Ground state of 11 particles with the Coulomb repulsion 1/r on a cone

11 identical classical particles lie on the cone z = 0.5ρ, ρ ≤ 1 (ρ is the distance from the z axis). Each of the 55 pairs adds v = 1/r, with r the straight-line distance. Enclose the lowest energy E₀ over all configurations.

Bounds, including the cost of any other n, are rounded outwards (lower ones down, upper ones up). Gaps come from the printed bounds.

The tangent in r² at r = 1.48 gives v ≥ 1.0135 − 0.15424r² (rounded outwards). All points lie in a ball of squared radius 1, so Σ_pairs r² ≤ 121, and E₀ ≥ 37.0. A regular 11-gon at ρ = 1 has the distances 0.563, 1.081, 1.511, 1.819, 1.98. Unrounded, they give v = 1.775, 0.9248, 0.6616, 0.5497, 0.5051, so E₀ ≤ 48.58.

The best of 600 numerical descents (point group C10v), with its particles grouped by place on the meridian, and with distances and energies from the unrounded positions:
particles | ρ | z | azimuths φ (°) | nearest r | Σv within
1 | 0 | 0 | – | 1.118 | 0
10 | 1 | 0.5 | 0 36 72 108 144 180 216 252 288 324 | 0.618 | 38.6245
Pairs between rows add 8.9443. The total, verified and rounded up, gives E₀ ≤ 47.5688.

Let K(x, x′) = Σ_m K_m(s, s′) cos m(φ − φ′), s being the place on the meridian. If each K_m is a positive semidefinite form in a few functions of s, then Σ_ij K, with i = j included, is a sum of squares. Subtracting it and sharing the one-body terms among the pairs gives E₀ ≥ 55 min [v − 2K(x, x′) + W(x) + W(x′)] with W = −K(x, x)/10. With functions adapted to the trial configuration above, a semidefinite program picks K at sampled positions, and the minimum is then bounded rigorously on small cells that cover all positions. Its dual, the relaxed optimum, is a pair distribution that no configuration need have. The table gives its (uncertified) particle count and mean z in zones cut midway between the rows above, omitting zones with under 0.01 and merging neighbours whose means nearly coincide. Gaps are relative to 11a|v′(a)| = 17.8, with a = 0.618 the median nearest distance.
functions for m = 0, 1, … | relaxed optimum | lower bound | gap | seconds
3 1 1 | 11 at 0.5 | 41.88 | 32% | 4.2
4 2 1 1 1 | 1 at ≈0, 10 at 0.5 | 46.25 | 7.4% | 4.5
5 3 2 2 2 1 1 1 | 1 at ≈0, 10 at 0.5 | 47.5133 | 0.31% | 6.0
7 5 4 3 3 3 2 2 1 1 1 | 1 at ≈0, 10 at 0.5 | 47.5665 | 0.013% | 6.0

A harmonic costs nothing on a thin ring where its own sum vanishes. On the trial's largest row, the unrounded angles give Σ_ij cos m(φ − φ′) = 0, 0, 0, 0, 0, 0, 0, 0, 0, 100 for m = 1 to 10. Most of the best kernel's gap of 0.0023 is lost in passing from sampled positions to whole cells.

The number n of particles with z < 0.25 is 1 in the trial and 1 in the best kernel's relaxed optimum. Once n is fixed, pairs with two, one or no particles there can have separate minima. For n = 1 a new kernel gives 10 × 0.843158 + 45 × 0.8696745 ≥ 47.5669. One more kernel is made for n = 0 and one for n = 2 to 11 together (18 s in all), and each n takes the best bound from any kernel, the earlier ones included:
n | E, at least
0 | 48.5739
1 | 47.5669
2 | 48.7235
3 | 49.9188
4 to 11 | 50.9659
Every ground state thus has n = 1, and any other n costs at least 1 more. In all, 47.5669 ≤ E₀ ≤ 47.5688, a gap of 0.011% against the tangent's 59%.